Quantum Max Cut on a ring of 7 with second-neighbour bonds

On 7 qubits, hᵢⱼ = (1 − SWAPᵢⱼ)/2 projects on a singlet. Bound the top eigenvalue λ of Σ hᵢⱼ over the 14 edges 1–2, 1–3, 1–6, 1–7, 2–3, 2–4, 2–7, 3–4, 3–5, 4–5, 4–6, 5–6, 5–7, 6–7.

Bounds are rounded outwards (lower ones down, upper ones up). Percentages come from the printed bounds, and the share of λ that the matching achieves is rounded down.

Any state's score bounds λ from below. A maximum cut, {1,4,5,7} | {2,3,6}, misses 1–7, 2–3, 4–5, 5–7, and scores 10/2 as a product state. Singlets on the matching 1–7, 2–4, 3–5 leave 1/4 on the other edges, and score 3 + 11/4 = 5.75.

From above, a star of d edges has Σh ≤ (d+1)/2, so the positive parts of 2⟨h⟩ − 1 form a fractional matching. Its dual, yᵢ + yⱼ ≥ 1 with y = 1/2 on every vertex, gives λ ≤ (14 + 3.5)/2 = 8.75.

Squares of Hermitian operators are nonnegative, and expand by h² = h and {hᵢⱼ, hᵢₖ} = (hᵢⱼ + hᵢₖ − hⱼₖ)/2. Images are under the 14 symmetries generated by (1 2)(3 7)(4 6) and (2 7)(3 6)(4 5).
  (10 − 4(h₁₂ + h₁₇) − 5(h₁₃ + h₁₆))² = 100 − 36(h₁₂ + h₁₇) − 42.5(h₁₃ + h₁₆) − 10(h₂₃ + h₂₆ + h₃₇ + h₆₇) − 8h₂₇ − 12.5h₃₆, weight 1, 7 images
The weighted sum is ≥ 0, with constant 7×100 = 700. Dropping non-edges, each coefficient of −h should reach 93:
  7 edges like 1–2: 2×36 + 2×10 = 92, short by 1 each
  7 edges like 1–3: 2×42.5 + 8 = 93
Since h ≤ 1, λ ≤ (700 + 7)/93 < 7.6022.

Diagonalization certifies 6.86519 ≤ λ ≤ 6.86520. Measured from the lower end, the stars are 27% off and these squares 11%. At level k of a hierarchy, a semidefinite program finds the best sum of squares of degree-k polynomials in Paulis or swaps:
  Pauli level 1 (3 moments): λ ≤ 9.3984, 37% off
  swap level 1 (15 moments): λ ≤ 7.1942, 4.8% off
  Pauli level 2 (15 moments): λ ≤ 7.1204, 3.7% off
  swap level 2 (26 moments, 0.2 s): λ ≤ 6.86520, <0.001% off

Uncertified ⟨h⟩ at swap level 1 (in brackets, one of several top eigenstates, symmetrized), for one edge of each symmetry class: 0.34 (0.35) on 1–2, 0.69 (0.63) on 1–3. The relaxation puts 7.798 on the 21 pairs within {1…7}, where a total spin ≥ 1/2 allows (7 − 1)(7 + 3)/8 = 7.5. That constraint alone gives 6.9296, closing 80% of the gap.

Total spin 7/2 scores 0. For each lower total spin S, the top eigenvalue, and its bound from swap level 1 with ⟨hS²⟩ = S(S+1)⟨h⟩ imposed:
  S = 5/2, irrep [6,1], dimension 7 − 1 = 6: x/2 ≈ 3.123, where x³ − 14x² + 63x − 91 = 0; bound 3.129
  S = 3/2, irrep [5,2], dimension 21 − 7 = 14: 5.418; bound 5.508
  S = 1/2, irrep [4,3], dimension 35 − 21 = 14: 6.865; bound 6.928
Only S = 1/2 has a bound reaching λ.

By the printed squares alone, the matching achieves 5.75/7.6022 ≥ 75.6% of λ.